Weighted clusters for the spin-1/2 ring-exchange model on the doubled tungsten carbide net, J = (1, 0.4), K = 0.1

Spins 1/2 sit on the infinite doubled tungsten carbide net (two copies, or layers, joined site by site). Its 3D cell has four sites (A1 to A4), and A3(−1,0,0) is A3 shifted by (−1,0,0) cells. Each cell's 14 bonds form two symmetry classes:
class 1, J₁ = 1: A1–A3, A1–A3(−1,0,0), A1–A3(0,1,0), A1–A3(0,0,1), A1–A3(−1,0,1), A1–A3(0,1,1), A2–A4, A2–A4(−1,0,0), A2–A4(0,1,0), A2–A4(0,0,1), A2–A4(−1,0,1), A2–A4(0,1,1) (in a layer, making separate nets)
class 2, J₂ = 0.4: A1–A2, A3–A4 (rungs, making dimers)
H = Σ J Sᵢ·Sⱼ + K Σ R counts each bond once, with K = 0.1 and ħ = 1. Each cell has a term R on the rings A1–A2–A4(−1,0,0)–A3(−1,0,0), A1–A2–A4(−1,0,1)–A3(−1,0,1), A1–A2–A4–A3, A1–A2–A4(0,0,1)–A3(0,0,1), A1–A2–A4(0,1,0)–A3(0,1,0) and A1–A2–A4(0,1,1)–A3(0,1,1). It is the cyclic permutation of the four spins plus its inverse. Bound the ground-state energy per site, e.

Bounds are rounded outwards (lower ones down, upper ones up). Unless stated otherwise, gaps and percentages come from the printed numbers.

Let c₁, c₂ be the means of ⟨S·S⟩ over each class and r that of ⟨R⟩ over the rings. Then e = 3c₁ + 0.2 c₂ + 0.15 r. One bond has S·S = −3/4, 1/4 at total spin 0, 1, with levels −0.75, 0.25 in class 1; −0.3, 0.1 in class 2. R lies between −2 and 2. Term by term, e ≥ −3 × 0.75 − (1/2) × 0.3 − (3/2) × 0.2 = −2.7000.

Any state bounds e from above. These repeat a unit along the given cell vectors, perhaps with commuting or disjoint gates on top, so that interval arithmetic can evaluate them on the infinite lattice.
optimized unit | repeated by | e ≤
four unentangled spins | (1,0,0) (0,1,0) (0,0,1) | −0.8 + 10⁻⁶
two 12-site clusters | (2,0,−1) (1,2,0) (1,0,1) | −0.8691
two 12-site clusters joined by six 4-site gates | (2,0,−1) (1,2,0) (1,0,1) | −0.9070

For Anderson's cluster bound, spread one cell's total couplings, 12 for c₁, 0.8 for c₂ and 0.6 for r, over the matching terms in a cluster, to make an operator W. Averaged over its symmetry copies, ⟨W⟩ = 4e in the ground state, so e ≥ λ/4 for its lowest eigenvalue λ. The weights can be tuned, and other terms added with weights that cancel over equivalent places, since neither changes that average. These are six of 43 clusters tried with tuned weights, each the best trade-off of bound and simplicity in its size range, except III, picked as a weaker contrast:
I, a square with two of its 20 neighbours: A1, A2, A4, A3, A1(1,0,0), A1(0,−1,0)
II, a class-2 bond with six of its twelve neighbours: A1, A2, A3, A4, A3(0,0,1), A4(0,0,1), A3(−1,0,0), A3(0,1,0)
III, a class-1 square with four of its 19 neighbours: A1, A3, A1(1,0,0), A3(0,0,1), A2, A2(1,0,0), A4, A4(0,0,1)
IV, A1 with its seven neighbours and two further sites: A1, A3, A3(−1,0,0), A3(0,1,0), A3(0,0,1), A3(−1,0,1), A3(0,1,1), A2, A1(0,0,−1), A4
V, a class-2 bond with ten of its twelve neighbours: A1, A2, A3, A4, A3(0,0,1), A4(0,0,1), A3(−1,0,0), A3(0,1,0), A4(−1,0,0), A4(0,1,0), A3(−1,0,1), A3(0,1,1)
VI, A1 with its seven neighbours and eight further sites: A1, A2, A3, A3(−1,0,0), A3(0,1,0), A3(0,0,1), A3(−1,0,1), A3(0,1,1), A1(0,0,1), A1(0,0,−1), A4, A4(−1,0,0), A4(0,1,0), A4(0,0,1), A4(−1,0,1), A4(0,1,1)

The table has certified lower bounds on e, with the number of free weights in brackets. The gap is from a row's best bound to the best trial state's energy, relative to 0.9445, that state's depth below the infinite-temperature energy 0.0375.
cluster | sites | bonds by class | equal weights | tuned weights | added pair terms | added four-site terms | gap | seconds
I | 6 | 4+2 | −1.4943 | −1.3122 (3) | −1.2920 (6) | −1.2779 (11) | 39% | 0.1
II | 8 | 6+3 | −1.3109 | −1.1801 (7) | −1.1710 (14) | −1.1659 (48) | 27% | 0.4
III | 8 | 8+4 | −1.4769 | −1.4769 (1) | none free | none free | 60% | 0.4
IV | 10 | 10+2 | −1.2286 | −1.0951 (7) | −1.0665 (21) | −1.0446 (190) | 15% | 9
V | 12 | 10+5 | −1.1244 | −1.0507 (11) | −1.0460 (35) | not run | 15% | 3
VI | 16 | 18+7 | −1.1338 | −1.0399 (3) | −1.0273 (10) | not run | 13% | 21
On VI, tuned weights close 41% of the gap from −1.1338 and added pair terms 5.6%. The 6 sites of I beat the 8 of III by 0.199.

Number the sites of VI from 1 to 16. Each row's terms share its weight evenly.
for | terms | equal weight | mean in a ground state of that W | tuned weight
c₁ | 1–3, 1–4, 1–5, 1–6, 1–7, 1–8 | 4 | −0.312 | 6.5
c₁ | 2–11, 2–12, 2–13, 2–14, 2–15, 2–16 | 4 | −0.324 | 5.3
c₁ | 3–10, 4–10, 5–10, 6–9, 7–9, 8–9 | 4 | −0.410 | 0.2
c₂ | 1–2 | 4/35 | −0.117 | 1.2
c₂ | 3–11, 4–12, 5–13, 6–14, 7–15, 8–16 | 24/35 | −0.302 | −0.4
r | 1–2–11–3, 1–2–12–4, 1–2–13–5, 1–2–14–6, 1–2–15–7, 1–2–16–8 | 0.6 | −0.217 | 0.6
Equal weights let c₁ be −0.410 on 3–10 but −0.312 on the equivalent 1–3. Tuning gives these two terms the weights 0.033 and 1.1, and both means become −0.325 in a mixture of the tuned W's lowest states. For total Sᶻ = 0, 1, 2, 3, 4, W's lowest levels are −4.1599, −4.1599, −4.1327, −4.0897, −4.0281, and no other sector goes below the least of them. With these rounded weights, interval Cholesky factorization proves W ≥ −4.1599, so e ≥ −1.0400. The table's −1.0399 comes from a separate certificate, with the weights tuned to seven decimals.

That optimum still tells apart operators that the lattice makes equivalent. Added terms equalize the sets (a), (b) and (c) in turn, each the best of up to four tried, using five of the seven further free weights.
set | added terms | mean just before its turn | weight
(a) | S·S on 2–9, 2–10 | −0.192 | 0.66
(a) | S·S on 3–14, 4–15, 5–16, 6–11, 7–12, 8–13 | −0.298 | −0.66
(b) | S·S on 1–9, 1–10 | 0.232 | −2.24
(b) | S·S on 3–6, 4–7, 5–8 | 0.247 | 0.39
(b) | S·S on 11–14, 12–15, 13–16 | 0.248 | 1.85
(c) | S·S on 1–11, 1–12, 1–13, 1–14, 1–15, 1–16 | 0.206 | 0.11
(c) | S·S on 2–3, 2–4, 2–5, 2–6, 2–7, 2–8 | 0.204 | −0.56
(c) | S·S on 9–14, 9–15, 9–16, 10–11, 10–12, 10–13 | 0.215 | 0.45
The six earlier weights are now 2.34, 9.69, −0.03, 1.17, −0.37, 0.6. With this rounding, W ≥ −4.1092, so e ≥ −1.0273, a gain of 0.0127. With unrounded weights, the three steps bring 71%, 24% and 5% of the gain.

So −1.0273 ≤ e ≤ −0.9070, which is 0.1070 to 0.2273 below the unentangled state's −0.8.
uncertified mean | optimum of cluster VI | best trial state | difference × coefficient in e
c₁ | −0.3226 | −0.2885 | 0.1023
c₂ | −0.2259 | −0.2114 | 0.0029
r | −0.0955 | 0.0057 | 0.0152
The last column adds up to 0.1204, which differs from cluster VI's gap of 0.1203 owing to rounding.

Retuning cluster V, without added terms, at other values of K gives these bounds, beside its uncertified means:
K | e ≥ | c₁ | c₂ | r
−0.5 | −1.4616 | −0.15 | −0.46 | 1.21
−0.3 | −1.1985 | −0.28 | −0.37 | 0.64
−0.1 | −1.0616 | −0.32 | −0.27 | 0.26
0.3 | −1.2061 | −0.27 | −0.18 | −0.81
0.5 | −1.5103 | −0.18 | −0.18 | −1.26
0.9 | −2.4076 | −0.10 | −0.21 | −1.53
Used as a trial state at another K, the original ground state has energy e + (1.5 r)(K − 0.1), which can't be below that row's bound. Since e ≤ −0.9070, K = 0.3 gives r ≥ (−1.2061 + 0.9070)/0.3 ≥ −0.997 and K = −0.3 gives r ≤ (−1.1985 + 0.9070)/(−0.6) ≤ 0.486.